Exactly solvable pieces for the SU(4) Heisenberg model on the diamond-decorated Union Jack lattice, J = (1, 1, 1, 1, 1)

SU(4) spins, each with four colours, sit on the infinite Union Jack lattice with every bond replaced by a bonded pair of sites, each joined to both its ends. Its 2D cell has 14 sites (A, B, C1 to C4, D1 to D8), and C1(0,1) is C1 shifted by (0,1) cells. Each cell's 30 bonds form five symmetry classes:
class 1, J₁ = 1: A–C1, A–C1(0,1), A–C2, A–C2(1,0), A–C3, A–C3(1,0), A–C4, A–C4(0,1) (making a connected net)
class 2, J₂ = 1: C1–C4, C2–C3 (making dimers)
class 3, J₃ = 1: A–D1, A–D2, A–D3, A–D4, A–D5, A–D6(1,1), A–D7(1,1), A–D8 (making eight-arm stars)
class 4, J₄ = 1: B–D1(0,−1), B–D2(0,−1), B–D3(−1,0), B–D4(−1,0), B–D5, B–D6, B–D7, B–D8 (making eight-arm stars)
class 5, J₅ = 1: D1–D2, D3–D4, D5–D8, D6–D7 (making dimers)
H = Σ J Pᵢⱼ counts each bond once, and Pᵢⱼ swaps two sites' colours. Bound the ground-state energy per site, e.

Decimal bounds are rounded outwards (lower ones down, upper ones up). Gaps and percentages come from the printed numbers.

Let pₖ be the mean of ⟨P⟩ over class k. The classes have 4/7, 1/7, 4/7, 4/7 and 2/7 bonds per site, so e = (4/7)p₁ + (1/7)p₂ + (4/7)p₃ + (4/7)p₄ + (2/7)p₅. An operator inequality on a small piece, averaged over its symmetry copies, constrains p₁, p₂, p₃, p₄ and p₅ in any state. Minimizing e under such constraints gives a lower bound. A piece's sites are numbered as listed. The sum C of all swaps within a set equals Σ (column − row) over the boxes of its Young diagram, which has at most four rows, and subsets' diagrams combine by the Littlewood–Richardson rule. Diagrams are given by row lengths, in the order of the C terms.

Single bonds allow −1 ≤ p₁, p₂, p₃, p₄, p₅ ≤ 1, so e ≥ −15/7, with the optimum p = (−1, −1, −1, −1, −1).

Stars.
(a) On the eight-arm star {B, D5, D6, D7, D8, D1(0,−1), D2(0,−1), D3(−1,0), D4(−1,0)}, P₁₂+P₁₃+P₁₄+P₁₅+P₁₆+P₁₇+P₁₈+P₁₉ = C(1…9) − C(2…9) has minimum −3, at [3,3,2,1] [3,3,2] (C = −3, 0), [4,2,2,1] [4,2,2] (C = −1, 2), [4,3,1,1] [4,3,1] (C = 1, 4) and others, and next −2. Its eight bonds of class 4 give 8p₄ ≥ −3, which the last optimum's −8 violates.
(b) On the 16-arm star {A, C1, C2, C3, C4, D1, D2, D3, D4, D5, D8, C1(0,1), C2(1,0), C3(1,0), C4(0,1), D6(1,1), D7(1,1)}, the sum of the 16 swaps = C(1…17) − C(2…17) has minimum −3, at [6,5,5,1] [6,5,5] (C = 17, 20), [6,6,4,1] [6,6,4] (C = 19, 22), [7,5,4,1] [7,5,4] (C = 21, 24) and others, and next −2. Its eight class-1 and eight class-3 bonds give 8p₁ + 8p₃ ≥ −3, which the last optimum's −16 violates.
By p₂ ≥ −1, p₅ ≥ −1, (a) and (b), e = (1/7)p₂ + (2/7)p₅ + (1/14)(8p₄) + (1/14)(8p₁ + 8p₃) ≥ −1/7 − 2/7 − 3/14 − 3/14 = −6/7, now at p = (0, −1, −3/8, −3/8, −1).

Simplices gain nothing, as p = (0, −1, −3/8, −3/8, −1) still satisfies all 3 inequalities kept for these pieces, which aren't listed here.

Complete multipartite pieces gain nothing, as p = (0, −1, −3/8, −3/8, −1) still satisfies both inequalities kept for these pieces: 2p₃ + 2p₄ ≥ −4, from equal weights on the square {A, B, D5, D8} (opposite corners first); and 4p₁ ≥ −4, from equal weights on the square {A, A(1,0), C2(1,0), C3(1,0)} (opposite corners first).

Pieces with weighted inner bonds gain nothing, as p = (0, −1, −3/8, −3/8, −1) still satisfies all 31 inequalities kept for these pieces, which aren't listed here.

Trial states give upper bounds.
A group of n sites, antisymmetrized in n colours, has P = −1 inside. Between groups of n and m sites with s colours in common, ⟨P⟩ = s/(nm).
Colour {A, D1, D2} with 1,2,3, {B, D6, D7} with 1,3,4, {C1, C4} with 1,4, {C2, C3} with 1,4, {D3, D4} with 2,4 and {D5, D8} with 2,4, and repeat in every cell. Then p₁ = 1/6, p₂ = −1, p₃ = (2 × (−1) + 4 × 1/6 + 2 × 2/9)/8 = −1/9, p₄ = (2 × (−1) + 4 × 1/6 + 2 × 2/9)/8 = −1/9 and p₅ = −1, so e ≤ −29/63 < −0.4603.
Random colours have e = 15/28, and the trial state gains 251/252 on that.

Each row keeps the pieces above it, except in the last column. Gaps run from the exact fractions above to the −29/63 of the trial state, relative to that gain.
pieces added | inequalities kept for these pieces (the strongest for each left side) | e ≥ | gap | e ≥ from these and single bonds
single bonds | 10 | −2.1429 | 169% | −2.1429
stars | 10 | −0.8572 | 40% | −0.8572
simplices | 3 | −0.8572 | 40% | −2.1429
complete multipartite pieces | 2 | −0.8572 | 40% | −2.1429
pieces with weighted inner bonds | 31 | −0.8572 | 40% | −2.1429
Of the inequalities kept in all rows together, 42 aren't printed above, as no bound in the table needs them.

So −0.8572 ≤ e ≤ −0.4603. The trial state leaves slack 0 in p₂ ≥ −1, 0 in p₅ ≥ −1, 19/9 in (a) and 31/9 in (b). Multiplied by 1/7, 2/7, 1/14 and 1/14, that is 0%, 0%, 38% and 62% of the gap of 25/63. With e ≤ −29/63, single bonds and the lettered inequalities force −0.375 ≤ p₄ ≤ 0.320; p₅ ≤ 0.389.

With unweighted pieces alone, the bound depends on the number of colours as follows:
colours | inequalities that decide | e ≥
2 | 8p₃ ≥ −1 (eight-arm star); 8p₁ + 8p₃ ≥ −1 (16-arm star); 2p₄ + p₅ ≥ 0 (triangle); 2p₁ + p₂ ≥ 0 (triangle) | −1/14
3 | p₂ ≥ −1 (bond); p₅ ≥ −1 (bond); 8p₄ ≥ −2 (eight-arm star); 8p₁ + 8p₃ ≥ −2 (16-arm star) | −5/7
4 | p₂ ≥ −1 (bond); p₅ ≥ −1 (bond); 8p₄ ≥ −3 (eight-arm star); 8p₁ + 8p₃ ≥ −3 (16-arm star) | −6/7
5 | p₂ ≥ −1 (bond); p₅ ≥ −1 (bond); 8p₄ ≥ −4 (eight-arm star); 8p₁ + 8p₃ ≥ −4 (16-arm star) | −1
6 | p₂ ≥ −1 (bond); p₅ ≥ −1 (bond); 8p₄ ≥ −5 (eight-arm star); 8p₁ + 8p₃ ≥ −5 (16-arm star) | −8/7
8 | p₂ ≥ −1 (bond); p₅ ≥ −1 (bond); 8p₄ ≥ −7 (eight-arm star); 8p₁ + 8p₃ ≥ −7 (16-arm star) | −10/7